Hydrogen in a hard sphere with a tetrahedral field

In atomic units and without spin, H = ½p² − 1/r + 0.003(x²z − y²z) in the continuum ball r < 6, with ψ = 0 at its wall. Enclose E, the lowest level with L_z ≡ 0 mod 2 and even parity in y. Levels are counted within that sector.

Bounds are rounded outwards (lower ones and floors down, upper ones up). Gaps come from the printed numbers.

Split off U = 0.003(x²z − y²z), which is at least −0.24948 in the ball. The rest separates, and local energies bound its first levels:
level | orbital (m) | at least | with U = −0.24948
1 | 1s | −0.4993 | −0.7488
2 | 2p (0) | −0.0556 | −0.3051
3 | 2s | 0.0127 | −0.2368
4 | 3d (0) | 0.1803 | −0.0692
5 | 3d (2) | 0.1803 | −0.0692
6 | 4f (0) | 0.4215 | 0.1720

Try f = (6 − r)Y(0, 0), where Y(ℓ, m) are normalized spherical harmonics with Condon–Shortley signs, taken real and going as cos mφ.
  (x²z − y²z)Y(0, 0) = r³[(2√105/105)Y(3, 2)], and ⟨r³⟩ = 270/7.
With ⟨½p²⟩ = 5/36 and ⟨1/r⟩ = 5/12, E ≤ 5/36 − 5/12 ≤ −0.2777, and the variance is 0.08585. Temple's bound E ≥ ⟨H⟩ − variance/(ρ − ⟨H⟩) needs a floor ρ under level 2 but above ⟨H⟩, and −0.3051 is too low.

To raise it, replace U by sU − 0.24948(1 − s), so that every level rises with s. A floor ρ for one level then stays valid at larger s. There, each negative root of (H − ρ)v = μ(H − ρ)²v in a basis gives a floor ρ + 1/μ for one of the levels below (Lehmann). With 308 polynomials, and each s chosen beforehand from their Ritz values:
s | floor used | new floors, from level 1 | seconds, given the matrices
0.9 | 0.1720 for level 6 | −0.5243, −0.0823, −0.0149, 0.1523, 0.1546 | 0.03
1 | 0.1523 for level 4 | −0.4994, −0.0578, 0.0094 | 0.03
With ρ = −0.0578 as the floor for level 2, the single function f gives about −0.27778 − 0.08585/0.2200, so E ≥ −0.67.

Lehmann's lower bound is Temple's for the best mixture. Here it and Ritz's upper bound use polynomials in r, x, y and z that vanish at the wall, and Δ ≈ 0.442 is the distance to level 2.
degree | functions | Lehmann from −0.3051 | Lehmann from −0.0578 | Ritz | gap/Δ | seconds, given the matrices
1 | 1 | no bound | −0.67 | −0.27 | 0.90 | 0.003
2 | 3 | −1.7 | −0.66 | −0.39 | 0.61 | 0.003
3 | 7 | −1.03 | −0.65 | −0.47 | 0.41 | 0.003
4 | 13 | −0.67 | −0.565 | −0.494 | 0.16 | 0.003
5 | 22 | −0.520 | −0.5077 | −0.4989 | 0.020 | 0.003
7 | 50 | −0.499449 | −0.499395 | −0.499353 | 9.5e-5 | 0.004
9 | 95 | −0.49935479 | −0.499354703 | −0.499354639 | 1.4e-7 | 0.006

The best function has ⟨x²z − y²z⟩ ≈ −0.0518 (f has 0), and its largest weights are 0.999916 on Y(0, 0) and 8.4e-5 on Y(3, 2) (uncertified).

Scaling the applied field:
factor | steps in s | level 2's floor before | after | lower | upper
0.1 | 0 | −0.0806 | −0.0806 | −0.499279 | −0.499278
0.3 | 1 | −0.1305 | −0.0707 | −0.499285 | −0.499284
0.7 | 2 | −0.2303 | −0.0567 | −0.499316 | −0.499315
1 | 2 | −0.3051 | −0.0578 | −0.499355 | −0.499354
1.3 | 2 | −0.3800 | −0.0593 | −0.499409 | −0.499408